How much charge puts BBe⁸⁺'s 4fφ level at −2?

An electron in ℝ³ has H = −½Δ − λ(5/r_A + 4/r_B) in atomic units, with A and B fixed 1 apart. 4fφ is the lowest level with axial angular momentum 3. We enclose the coupling λ at which its energy is −2.

Bounds are rounded outwards (lower ones down, upper ones up), and the denominator ⟨P·WP⟩ is rounded down. Gaps come from the printed bounds.

Put ξ = r_A+r_B, η = r_B−r_A and ψ = (x+iy)³e^(−ξ)P(ξ,η), with AB along z. Times 2r_Ar_B, the equation becomes LP = λWP, with W = 9ξ + η ≥ 8 and
LP = −(ξ²−1)(P_ξξ − 2P_ξ) − 8ξ(P_ξ − P) − (1−η²)(P_ηη − P) + 8ηP_η.
L is symmetric for the weight [(ξ²−1)(1−η²)]³e^(−2ξ), under which ξ and η are independent, with ⟨ξ⟩ = 591/154, ⟨ξ²⟩ = 1259/77, ⟨ξ³⟩ = 11845/154, ⟨ξ⁴⟩ = 4368/11, ⟨η²⟩ = 1/9, ⟨η⁴⟩ = 1/33, ⟨η⁶⟩ = 5/429 and ⟨η⁸⟩ = 7/1287.

λ is the lowest eigenvalue of this problem, and Temple's bound needs a floor ρ under the second. The values of 1/λ are the eigenvalues of the attraction relative to −½Δ + 2. For one charge Z they are (1/2)Z times 1/4 (once), 1/5, 1/6, …, from hydrogen's levels at m = 3. By Weyl's inequality, the sum's second is at most A's second plus B's first. So 1/λ₂ ≤ (5/2)(1/5) + (2)(1/4), and ρ = 1 will do. Adding the two top ones already gives λ ≥ 8/9.

L acts as
L(1) = 1 + 8ξ − η²,
L(η) = 9η + 8ξη − η³,
L(ξ) = −2 − 7ξ + 10ξ² − ξη²,
L(η²) = −2 + 19η² + 8ξη² − η⁴,
so P = 38 + ξ + 5η + 2η² has LP = 32 + 297ξ + 45η + 10ξ² + 40ξη + 15ξη² − 5η³ − 2η⁴ and WP = 342ξ + 38η + 9ξ² + 46ξη + 5η² + 18ξη² + 2η³.
Then ⟨P·LP⟩/⟨P·WP⟩ ≈ 57166.67/62546.29, the mean, is between 0.91398 and 0.91399, so λ ≤ 0.91399. The residual f = LP − 0.91WP is
32 − 14.22ξ + 10.42η + 1.81ξ² − 1.86ξη − 4.55η² − 1.38ξη² − 6.82η³ − 2η⁴.
Averaged over η, f² is about 996.93 − 906.88ξ + 320.80ξ² − 52.031ξ³ + 3.2761ξ⁴, and its exact coefficients give ⟨f²⟩ ≤ 60.9. The variance is at most ⟨f²/W⟩/⟨P·WP⟩, and W ≥ 8 puts that under 60.9/(8×62546.29) ≤ 0.000122. Temple's bound, mean − variance/(ρ − mean), is λ ≥ 0.91398 − 0.000122/(1 − 0.91399) ≥ 0.9125.

Goerisch's device recovers what W ≥ 8 wastes: for any polynomial w, ⟨f²/W⟩ ≤ 2⟨fw⟩ − ⟨Ww²⟩ + ⟨(f−Ww)²⟩/8. From 7.62 at w = 0, the best w of degrees (0,1) in ξ and η gives 3.88 (λ ≥ 0.91325), (1,2) gives 3.12 (λ ≥ 0.91340), (1,4) gives 3.11 (λ ≥ 0.91340), (2,6) gives 1.99 (λ ≥ 0.91361) and (4,8) gives 1.70 (λ ≥ 0.91366).

At w = 0, dropping any term but the 38 from 38 + ξ + 5η + 2η² leaves [0.9089, 0.9144] without 5η, [0.9107, 0.9143] without ξ and [0.9117, 0.9141] without 2η².

Lehmann's method maximizes Temple's bound over all P of given degrees in ξ and η, still with ρ = 1. The small w has the same degrees as P, and the large w, which the gap refers to, one more in ξ and two more in η. Each row raises whichever degree turns out to help more.
degrees | λ ≥ (small w) | λ ≥ (large w) | λ ≤ | gap/λ | time
(0,0) | 0.9067 | 0.9120 | 0.9147 | 0.30% | 2 ms
(1,0) | 0.9094 | 0.9130 | 0.9144 | 0.15% | 3 ms
(1,1) | 0.91278 | 0.91362 | 0.91403 | 0.045% | 8 ms
(1,2) | 0.91362 | 0.91382 | 0.91399 | 0.019% | 10 ms
(2,2) | 0.913902 | 0.913938 | 0.913972 | 0.0037% | 20 ms
(3,2) | 0.9139511 | 0.9139613 | 0.9139700 | 0.00095% | 40 ms
(4,2) | 0.9139616 | 0.9139665 | 0.9139697 | 0.00035% | 60 ms
(5,2) | 0.9139642 | 0.9139679 | 0.9139697 | 0.00020% | 0.1 s
(5,3) | 0.91396830 | 0.91396886 | 0.91396951 | 7.1×10⁻⁵% | 0.2 s

By scaling, charges 5 and 4 at the distance λ have the energy (−2)/λ². By the virial theorem, distance times energy falls as they part, so BBe⁸⁺ at 1 has 4fφ below (−2)/0.91397 ≤ −2.188.